From DQ towards DQG, one inequality at a time: phosphirane (C₂H₅P), (6e, 6o)

The model geometry is Cs, with these bond lengths in Å: C1–C2 1.49; each C–P 1.86; C1–H1, C2–H4 1.09; C1–H2, C2–H3 1.09; P–H5 1.43. Angles: H1–C1–C2 118°, H2–C1–C2 118°, H5–P–C1 95°. Dihedrals: P–C1–C2–H3 −107°, H1–C1–C2–P −110°, H5–P–C1–C2 about −92°. H is the Coulomb Hamiltonian of 6 electrons in the 6 natural orbitals of a ¹A′ CASSCF/cc-pVDZ solution, with 13 inner orbitals (9 a′, 4 a″) kept full. This finite model is defined by its integrals in double precision, and its lower bounds say nothing about the continuum.

Orbitals (Cs labels; main atomic weights):
1 (a′): σ(C1–C2); C 2p 68%, C 2s 19%
2 (a′): σ(C–P); C 2p 68%, P 3p 30%
3 (a″): σ(C–P); P 3p 54%, C 2p 38%
4 (a″): σ*(C–P); C 2p 52%, P 3p 43%
5 (a′): σ*(C–P); P 3p 47%, C 2p 26%
6 (a″): σ*(C1–C2); C 2p 64%, C 2s 34%

The determinant Φ with occupations |222000⟩ lies at −419.3501 hartree. E is H's lowest singlet eigenvalue, in millihartree (mEh) from there, and −E will be called the correlation energy. Starting from the DQ lower bound, how much does each short violated inequality of type G buy?

Energy bounds are rounded outwards (lower ones down, upper ones up). The gaps and percentages that follow come from the printed numbers.

⟨H⟩ is linear in the one- and two-electron density matrices (the moments), so its minimum under conditions that every state obeys is a lower bound, here certified in interval arithmetic. The minimizing moments are called the optimum. With annihilators a, occupations n = a†a and their total N, ⟨B†B⟩ ≥ 0 for any linear combination B of monomials aa (D), a†a† (Q) or a†a (G). The moments are spin-invariant, and obey the sum rules ⟨X(N − 6)⟩ = ⟨XS_z⟩ = 0 for X = 1 or a†a.

Full CI (92 ¹A′ functions) gives a state Ψ with the leading weights |222000⟩ 0.956, |211110⟩ 0.011, |220200⟩ 0.0093, |112101⟩ 0.0050, |022002⟩ 0.0041, |202200⟩ 0.0035 and occupations 1.981, 1.967, 1.963, 0.045, 0.023, 0.021. Ψ proves E ≤ −61.65 and is numerically exact, so a lower bound's gap to that is its own slack. DQ gives E ≥ −235.3, a gap of 282% of the correlation energy, and DQG gives E ≥ −66.29 (7.5%, in 0.2 s). Each step below finds a few monomials that expose a violation in the last optimum, imposes the condition on all their combinations (a small block of its matrix), and minimizes again. Progress is given as a share of the way from DQ to DQG. Moments are uncertified, and those of the DQ optimum include the occupations 1.898, 1.898, 1.898, 0.102, 0.102, 0.102.

Step 1. The optimum violates G on orbitals 4, 5 [σ*(C–P)]. Take B₁ = a†₅↑a₄↓ and B₂ = a†₄↑a₅↓.
rounded mean of | Ψ | DQ
B₁†B₁ = n₄↓(1−n₅↑) = n₄↓ − n₄↓n₅↑ | 0.017 | −0.001
B₂†B₂ = (1−n₄↑)n₅↓ = n₅↓ − n₄↑n₅↓ | 0.006 | −0.001
B₁†B₂ = a†₄↓a₅↑a†₄↑a₅↓ = −a†₄↑a†₄↓a₅↓a₅↑ | −0.006 | −0.022
The last column's −0.001 for B₁ is already impossible, and the cross term makes it worse. For B = B₁ + B₂, ⟨B†B⟩ = −0.001 − 0.001 − 2×0.022 = −0.046, against 0.011 in Ψ. Then E ≥ −233.9, up by 1.4, and 0.8% of the way.

Step 2. The optimum violates G on orbitals 1 [σ(C1–C2)], 2 [σ(C–P)], 4 [σ*(C–P)] and 6 [σ*(C1–C2)]. Take B₁ = a†₆↑a₁↑, B₂ = a†₆↓a₁↓ and B₃ = a†₂↑a₄↑.
rounded mean of | Ψ | after step 1
B₁†B₁ = n₁↑(1−n₆↑) = n₁↑ − n₁↑n₆↑ | 0.988 | 0.948
B₂†B₂ = n₁↓(1−n₆↓) = n₁↓ − n₁↓n₆↓ | 0.988 | 0.948
B₃†B₃ = (1−n₂↑)n₄↑ = n₄↑ − n₂↑n₄↑ | 0.009 | 0.052
B₁†B₂ = a†₁↑a₆↑a†₆↓a₁↓ = −a†₁↑a†₆↓a₆↑a₁↓ | 0.003 | 0.000
B₁†B₃ = a†₁↑a₆↑a†₂↑a₄↑ = −a†₁↑a†₂↑a₆↑a₄↑ | 0.027 | 0.222
B₂†B₃ = a†₁↓a₆↓a†₂↑a₄↑ = −a†₁↓a†₂↑a₆↓a₄↑ | 0.039 | 0.198
For B = B₁ + B₂ − 4B₃, the last column gives ⟨B†B⟩ = 0.948 + 0.948 + 16×0.052 + 2×0.000 − 8×0.222 − 8×0.198 = −0.632, against 1.598 in Ψ. Then E ≥ −226.6, up by 7.3, and 5.1% of the way.

Step 3. The optimum violates G on orbitals 2, 3 [σ(C–P)] and 4, 5 [σ*(C–P)]. Take B₁ = a†₄↓a₃↓, B₂ = a†₃↑a₄↑ and B₃ = a†₂↑a₅↑.
rounded mean of | Ψ | after step 2
B₁†B₁ = n₃↓(1−n₄↓) = n₃↓ − n₃↓n₄↓ | 0.973 | 0.938
B₂†B₂ = (1−n₃↑)n₄↑ = n₄↑ − n₃↑n₄↑ | 0.014 | 0.060
B₃†B₃ = (1−n₂↑)n₅↑ = n₅↑ − n₂↑n₅↑ | 0.007 | 0.058
B₁†B₂ = a†₃↓a₄↓a†₃↑a₄↑ = a†₃↑a†₃↓a₄↓a₄↑ | −0.096 | −0.231
B₁†B₃ = a†₃↓a₄↓a†₂↑a₅↑ = −a†₂↑a†₃↓a₅↑a₄↓ | −0.059 | −0.200
B₂†B₃ = a†₄↑a₃↑a†₂↑a₅↑ = −a†₂↑a†₄↑a₅↑a₃↑ | 0.009 | 0.001
For B = B₁ + 2B₂ + 2B₃, the last column gives ⟨B†B⟩ = 0.938 + 4×0.060 + 4×0.058 − 4×0.231 − 4×0.200 + 8×0.001 = −0.306, against 0.509 in Ψ. Then E ≥ −221.5, up by 5.1, and 8.2% of the way.

Step 4. The optimum violates G on orbitals 1 [σ(C1–C2)] and 3 [σ(C–P)]. For B = a†₁↑a₃↓, B†B = (1−n₁↑)n₃↓ = n₃↓ − n₁↑n₃↓ has the mean 0.008 in Ψ, but −0.009 in that optimum. Then E ≥ −221.3, up by 0.2, and 8.3% of the way.

Step 5. The optimum violates G on orbitals 1 [σ(C1–C2)], 3 [σ(C–P)], 5 [σ*(C–P)] and 6 [σ*(C1–C2)]. Take B₁ = a†₆↑a₅↓ and B₂ = a†₁↑a₃↓.
rounded mean of | Ψ | after step 4
B₁†B₁ = n₅↓(1−n₆↑) = n₅↓ − n₅↓n₆↑ | 0.011 | 0.011
B₂†B₂ = (1−n₁↑)n₃↓ = n₃↓ − n₁↑n₃↓ | 0.008 | 0.000
B₁†B₂ = a†₅↓a₆↑a†₁↑a₃↓ = a†₁↑a†₅↓a₆↑a₃↓ | 0.002 | 0.013
In the last column B₂ has a mean square of about zero, which by Cauchy–Schwarz leaves no room for such a cross term. For B = B₁ − B₂, ⟨B†B⟩ = 0.011 + 0.000 − 2×0.013 = −0.015, against 0.015 in Ψ. Then E ≥ −220.6, up by 0.7, and 8.7% of the way.

Step 6. The optimum violates G on orbitals 1 [σ(C1–C2)], 2 [σ(C–P)], 4 [σ*(C–P)] and 6 [σ*(C1–C2)]. Take B₁ = a†₆↓a₁↓, B₂ = a†₄↑a₂↑ and B₃ = a†₁↑a₆↑.
rounded mean of | Ψ | after step 5
B₁†B₁ = n₁↓(1−n₆↓) = n₁↓ − n₁↓n₆↓ | 0.988 | 0.945
B₂†B₂ = n₂↑(1−n₄↑) = n₂↑ − n₂↑n₄↑ | 0.969 | 0.935
B₃†B₃ = (1−n₁↑)n₆↑ = n₆↑ − n₁↑n₆↑ | 0.008 | 0.054
B₁†B₂ = a†₁↓a₆↓a†₄↑a₂↑ = −a†₁↓a†₄↑a₆↓a₂↑ | −0.003 | −0.001
B₁†B₃ = a†₁↓a₆↓a†₁↑a₆↑ = a†₁↑a†₁↓a₆↓a₆↑ | −0.065 | −0.185
B₂†B₃ = a†₂↑a₄↑a†₁↑a₆↑ = −a†₁↑a†₂↑a₆↑a₄↑ | 0.027 | 0.176
For B = B₁ − B₂ + 5B₃, the last column gives ⟨B†B⟩ = 0.945 + 0.935 + 25×0.054 + 2×0.001 − 10×0.185 − 10×0.176 = −0.378, against 1.243 in Ψ. Then E ≥ −219.3, up by 1.3, and 9.5% of the way.

Step 7. The optimum violates G on orbitals 1 [σ(C1–C2)] and 3 [σ(C–P)]. Take B₁ = a†₃↑a₁↓ and B₂ = a†₁↑a₃↓.
rounded mean of | Ψ | after step 6
B₁†B₁ = n₁↓(1−n₃↑) = n₁↓ − n₁↓n₃↑ | 0.017 | 0.008
B₂†B₂ = (1−n₁↑)n₃↓ = n₃↓ − n₁↑n₃↓ | 0.008 | 0.002
B₁†B₂ = a†₁↓a₃↑a†₁↑a₃↓ = −a†₁↑a†₁↓a₃↓a₃↑ | −0.002 | −0.012
In the last column the cross term's size exceeds the Cauchy–Schwarz limit √(0.008×0.002) = 0.004. For B = B₁ + B₂, ⟨B†B⟩ = 0.008 + 0.002 − 2×0.012 = −0.014, against 0.021 in Ψ. Then E ≥ −219.3, with no visible gain.

Step 8. The optimum violates G on orbitals 4 [σ*(C–P)] and 6 [σ*(C1–C2)]. For B = a†₄↑a₆↓, B†B = (1−n₄↑)n₆↓ = n₆↓ − n₄↑n₆↓ has the mean 0.008 in Ψ, but −0.005 in that optimum. Then E ≥ −219.1, up by 0.2, and 9.6% of the way.

Step 9. The optimum violates G on orbitals 4 [σ*(C–P)] and 6 [σ*(C1–C2)]. Take B₁ = a†₄↑a₆↓ and B₂ = a†₄↑a₄↓.
rounded mean of | Ψ | after step 8
B₁†B₁ = (1−n₄↑)n₆↓ = n₆↓ − n₄↑n₆↓ | 0.008 | 0.000
B₂†B₂ = (1−n₄↑)n₄↓ = n₄↓ − n₄↑n₄↓ | 0.009 | 0.000
B₁†B₂ = (1 − n₄↑)a†₆↓a₄↓ | −0.001 | 0.006
In the last column B₁ has a mean square of about zero, which by Cauchy–Schwarz leaves no room for such a cross term. For B = B₁ − B₂, ⟨B†B⟩ = 0.000 + 0.000 − 2×0.006 = −0.012, against 0.019 in Ψ. Then E ≥ −218.9, up by 0.2, and 9.7% of the way.

Step 10. The optimum violates G on orbitals 1 [σ(C1–C2)], 2, 3 [σ(C–P)], 4, 5 [σ*(C–P)] and 6 [σ*(C1–C2)]. Take B₁ = a†₁↑a₆↑, B₂ = a†₃↑a₂↑ and B₃ = a†₄↑a₅↑.
rounded mean of | Ψ | after step 9
B₁†B₁ = (1−n₁↑)n₆↑ = n₆↑ − n₁↑n₆↑ | 0.008 | 0.056
B₂†B₂ = n₂↑(1−n₃↑) = n₂↑ − n₂↑n₃↑ | 0.018 | 0.008
B₃†B₃ = (1−n₄↑)n₅↑ = n₅↑ − n₄↑n₅↑ | 0.011 | 0.008
B₁†B₂ = a†₆↑a₁↑a†₃↑a₂↑ = −a†₃↑a†₆↑a₂↑a₁↑ | 0.000 | −0.018
B₁†B₃ = a†₆↑a₁↑a†₄↑a₅↑ = −a†₄↑a†₆↑a₅↑a₁↑ | 0.000 | −0.020
B₂†B₃ = a†₂↑a₃↑a†₄↑a₅↑ = a†₂↑a†₄↑a₅↑a₃↑ | −0.009 | −0.006
For B = B₁ + 2B₂ + 2B₃, the last column gives ⟨B†B⟩ = 0.056 + 4×0.008 + 4×0.008 − 4×0.018 − 4×0.020 − 8×0.006 = −0.080, against 0.052 in Ψ. Then E ≥ −217.8, up by 1.1, and 10% of the way.

Some later steps, taken in the same way:
step | type | the block's lowest eigenvalue | E ≥ | of the way | gap over −E
15 | G | −0.0044 | −216.6 | 11% | 251%
20 | G | −0.0028 | −216.1 | 11% | 251%
30 | G | −0.00071 | −215.4 | 12% | 249%
35 | G | −0.00023 | −215.4 | 12% | 249%

At step 10, withdrawing the block of step 1, 2, 3, 4, 5, 6, 7, 8, 9 or 10 would cost 0.3, 2.5, 2.8, under 0.1, 0.9, 1.9, 0.3, under 0.1, 0.2 or 1.1 mEh. After step 35 the search finds nothing more to add. After step 35, the whole matrix still has an eigenvalue of −0.24 in G.